Gap of a valence-bond solid of spins 3/2 and 2

An infinite chain repeats the sites A, B, C, of spins 3/2, 3/2, 2. H = Σhᵢ has P(3) on AB, P(5/2) + P(7/2) on BC and P(5/2) + P(7/2) on CA, where P(J) projects two neighbours on total spin J. Bound the bulk gap Δ.

All bounds are rounded outwards (lower ones down, upper ones up). The percentage width comes from the printed bounds, as does the percentage after “at least”, which is rounded down.

The ground state Ω has n = 1, 2, 2 spin-½ singlets on AB, BC, CA, which caps J at 2, 3/2, 3/2, and is unique by the AKLT argument. With x = Sᵢ·Sᵢ₊₁:
AB: J = 0, 1, 2, 3 has x = −15/4, −11/4, −3/4, 9/4, so h = (4x + 15)(4x + 11)(4x + 3)/5760
BC, CA: J = 1/2, 3/2, 5/2, 7/2 has x = −9/2, −3, −1/2, 3, so h = −(2x + 9)(x + 3)(x − 4)/90

Upper bounds. The single mode ΣuᵢSᵢᶻΩ is orthogonal to Ω. Sᵢᶻ raises a bond's total spin J by at most 1, so the bond costs K|uᵢ − uᵢ₊₁|², with K the product of the top J's probability, the mean squared matrix element and the first penalty. Correlations are ⟨SᵢᶻSⱼᶻ⟩ = (Sᵢ+1)(Sⱼ+1)/3 times −n/(n+2) for each bond between.
bond | J: probability | squared element | K | −n/(n+2)
AB | 0: 1/6, 1: 5/12, 2: 5/12 | 2 → 3: 7/20 | 7/48 | −1/3
BC | 1/2: 1/2, 3/2: 1/2 | 3/2 → 5/2: 7/10 | 7/20 | −1/2
CA | 1/2: 1/2, 3/2: 1/2 | 3/2 → 5/2: 7/10 | 7/20 | −1/2
For uᵢ = (−1)ⁱ a cell has energy 203/60 and squared norm 173/11, so Δ ≤ 0.216. Multiplying uᵢ by 2, 2, 1 on A, B, C changes these to 259/30 and 448/11, so Δ ≤ 0.212. Optimizing a plane wave that alters Ω's matrix-product tensors on 1, 2, 3 sites (13, 51, 210 parameters, 0.1 s) gives Δ ≤ 0.212, 0.1830, 0.1810 at a phase per cell of π. On 2 sites, waves with Sᶻ = 0, 1, 2 give 0.1830, 0.1830, 0.489.

On three sites the penalized spins of the two bonds overlap by 6j symbols. The lowest sectors of h₁ + h₂ with several states in which both bonds can be penalized:
sites | total spin | bond spins | overlaps | least nonzero level
ABC | 1 | 3 × 5/2 | [[√2/10]] | 50E² − 100E + 49 = 0, E = (10 − √2)/10
ABC | 2 | 3 × 5/2,7/2 | [[3√21/35,√7/35]] | 3/5
ABC | 3 | 3 × 5/2,7/2 | [[9√7/35,√70/35]] | (E − 1)(25E² − 50E + 12) = 0, E = (5 − √13)/5
ABC | 4 | 3 × 5/2,7/2 | [[√35/7,√14/7]] | 1
BCA | 1 | 5/2 × 5/2 | [[3/10]] | 7/10
BCA | 2 | 5/2,7/2 × 5/2,7/2 | [[47/70,4√3/35], [4√3/35,1/35]] | (50E² − 65E + 14)(50E² − 135E + 84) = 0, E = (13 − √57)/20
BCA | 3 | 5/2,7/2 × 5/2,7/2 | [[23/35,6√10/35], [6√10/35,1/7]] | 4/5
BCA | 4 | 5/2,7/2 × 5/2,7/2 | [[−3/7,2√10/7], [2√10/7,3/7]] | 2
CAB has the same least levels as ABC.
Over all sectors, listed or not, the nonzero levels are at least 0.2788 on ABC and CAB; 0.2725 on BCA. As H² ≥ Σ(hᵢ + hᵢ₊₁)² − Σhᵢ², and h² is at most its largest weight times h, H² ≥ γH holds with γ, set by BC, equal to 0.2788 + 0.2725 − 1, which is not positive.

Lower bounds. Let εₘ be the least nonzero level of m consecutive terms with open ends. Terms more than 1 apart commute, so their products are ≥ 0, and ‖h‖ ≤ 1. Squaring the block and adding its translates, as Knabe did, then gives Δ ≥ (mεₘ − 1)/(m − 1). Gosset and Mozgunov's weights j(m + 1 − j) on the terms give (35/32)(ε₅ − 1/7) at m = 5. More flexibly, a semidefinite program makes Σᵢⱼhᵢhⱼ/(m − |i − j|) − γΣhᵢ/m + Y⊗1 − 1⊗Y ≥ 0 on the block, where Y acts on the excited states of m − 1 terms, within each total spin. Over all translates Y cancels and only distant products are missing, so H² ≥ γH and Δ ≥ γ.
m | largest matrix | εₘ ≥ | its total spin and sites | Knabe | Gosset–Mozgunov | unknowns in Y | γ | seconds
2 | 4 | 0.2725 | 2, BCA | none | none | 5 | fails (≈ −0.45) | 0.04
3 | 13 | 0.2479 | 3/2, ABCA | none | none | 61 | 0.0847 | 0.2
4 | 46 | 0.2155 | 3, ABCAB | none | 0.0184 | 777 | 0.1745 | 0.9
5 | 160 | 0.2185 | 2, BCABCA | 0.0231 | 0.0827 | – | not run | 0.2

What mattered at m = 4. Each version of that inequality is limited by a worst block state (uncertified), whose products at distance 0, 1, … add up to about the best γ, in units of its energy. With Y = 0 it has 15, 35, 35, 15% of its energy on successive terms, whereas Y forces equal shares, on average over where the block starts.
version | % of its energy in the leading parts of h | products by distance | γ
Y = 0 | BC(5/2): 33, CA(5/2): 33, AB(3): 30, BC(7/2): 2, the rest: 2 | 1.0000, −1.1200, 0.1275, 0.0014 | 0.00891
no products beyond distance 1 | AB(3): 32, BC(5/2): 32, CA(5/2): 32, BC(7/2): 2, the rest: 2 | 1.000, −1.075 | none
full | BC(5/2): 34, CA(5/2): 34, AB(3): 30, BC(7/2): 1, the rest: 1 | 1.000, −0.947, 0.117, 0.004 | 0.1745

So 0.1745 ≤ Δ ≤ 0.1810, a width of 3.6% of the upper bound. The bound from the best explicit u above is too high by at least 17%.